Spin-polarized electrons in the n = 0 Landau level at ν = 2/3 with Rytova–Keldysh repulsion: bounds in the thermodynamic limit

Spin-polarized electrons are restricted to the n = 0 Landau level of the infinite plane, at filling ν = 2/3. In units of the magnetic length ℓ and e²/ℓ, the potential's Fourier transform is 2πf(q)/q with f = 1/(1 + q), the level's form factor is F(q) exp(−q²/4) with F = 1, and a uniform background cancels the q = 0 term. Bound e, the least energy per particle of a translation-invariant state.

Bounds are rounded outwards (lower ones down, upper ones up). Gaps come from the printed numbers.

A full level has the exchange energy −X, with X = ½∫ f F² exp(−q²/2) dq ≈ 0.38532 (rounded up), and uniform Hartree–Fock has e₀ = −νX ≈ −0.2569. Fourier components b_G of the local filling add Σ b_G² U(G)/(2ν), where U is the direct minus the exchange potential. These periodic states (the crystals are triangular), averaged over translations, bound e from above. Each shows its first shells with |b_G| > 0.002, with U at the unrounded G, and r collects the other shells and the rounding.
Stripes of wave number 1.4, G ≈ 1.40, 2.80, 5.60: e₀ + (3/4)·[2·0.276²·(−0.466) + 2·0.138²·(−0.343) + 2·0.069²·(−0.176) + r] ≤ −0.322, with r ≈ −0.0012.
Hole crystal, G ≈ 1.56, 2.69, 3.11: e₀ + (3/4)·[6·0.182²·(−0.471) + 6·0.055²·(−0.355) + 6·0.029²·(−0.312) + r] ≤ −0.3331, with r ≈ −6×10⁻⁵.
Two-hole bubbles, G ≈ 1.10, 1.90, 2.20: e₀ + (3/4)·[6·0.172²·(−0.403) + 6·0.013²·(−0.449) + 6·0.021²·(−0.415) + r] ≤ −0.321, with r ≈ −0.0125.
Three-hole bubbles, G ≈ 0.90, 1.56, 1.80: e₀ + (3/4)·[6·0.170²·(−0.286) + 6·0.006²·(−0.471) + 6·0.027²·(−0.459) + r] ≤ −0.306, with r ≈ −0.014.

The pair projector on relative angular momentum m has the Fourier transform 4π L_m(q²) exp(−q²/2), with Laguerre's L_m. A positive-definite interaction costs at least its Hartree energy less its self-energy, which for that projector is ν − (−1)^m per particle. Pairs with even m don't occur, so their energies can be changed freely, and the others can be lowered. So add any pair energies w_m with w_m ≤ 0 for odd m and P(q) = f F² + 2q Σ w_m L_m(q²) ≥ 0 for q ≥ 0. As hole pairs can't be negative, the number of pairs per particle at each odd m is also at least 2(2ν − 1)/ν = 1. Then e ≥ −X − (1/3) Σ_even w_m + (2/3) Σ_odd w_m.
With w₀, …, w₂ = −0.163, −0.029, 0, Σ w_m L_m(x) = −0.192 + 0.029 x, at x = q². An exact root count shows P ≥ 0, with a local minimum of 0.0023 at q ≈ 1.73. So e ≥ −0.38532 + (−1/3)·(−0.163) + (2/3)·(−0.029) ≥ −0.3504.
With w₀, …, w₄ = −0.191, −0.041, −0.007, 0, 0.001, Σ w_m L_m(x) = −0.238 + 0.051 x − 0.001 x²/2! − 0.004 x³/3! + 0.001 x⁴/4!, at x = q². An exact root count shows P ≥ 0, with local minima of 0.00025 at q ≈ 1.60 and 0.055 at q ≈ 3.06. So e ≥ −0.38532 + (−1/3)·(−0.197) + (2/3)·(−0.041) ≥ −0.3470.

The table gives the best such bound, with w_m to six places, as more m are used, so its rows are separate certificates that can beat the more coarsely rounded working above. It also describes the dual optimum (uncertified): the rings where P = 0, which carry all its structure factor, and its pairs per particle in each channel, which would be 4/3 without correlations.
m ≤ | e ≥ | gap | first rings, q | pairs, m = 1, 3, … | time
0 | −0.3854 | 69% | – | – | 0.1 s
2 | −0.3501 | 22% | 1.73 | 1.00 | 0.4 s
4 | −0.3468 | 18% | 1.59, 3.08 | 1.00, 1.00 | 0.3 s
6 | −0.3468 | 18% | 1.59, 3.08 | 1.00, 1.00, 2.60 | 0.2 s
8 | −0.3468 | 18% | 1.59, 3.08 | 1.00, 1.00, 2.60, 1.23 | 0.2 s
12 | −0.3465 | 18% | 1.57, 2.63, 3.21 | 1.00, 1.07, 2.34, 1.12 | 0.2 s
20 | −0.3463 | 17% | 1.55, 2.25, 2.87 | 1.00, 1.10, 2.24, 1.23 | 0.2 s
32 | −0.3463 | 17% | 1.55, 2.14, 2.58 | 1.00, 1.10, 2.21, 1.25 | 0.8 s
So −0.3463 ≤ e ≤ −0.3331, with the lower bound from the row m ≤ 20, whose own certificate isn't printed. Gaps are shares of e₀ − (−0.3331) = 0.0762, and include the trial state's error.

Other fillings, with m ≤ 20:
ν | e ≥ | e ≤ | best state tried
1/6 | −0.2448 | −0.2349 | electron crystal
1/4 | −0.2813 | −0.2635 | electron crystal
1/3 | −0.3073 | −0.2810 | electron crystal
2/5 | −0.3230 | −0.2909 | electron crystal
1/2 | −0.3412 | −0.3030 | electron crystal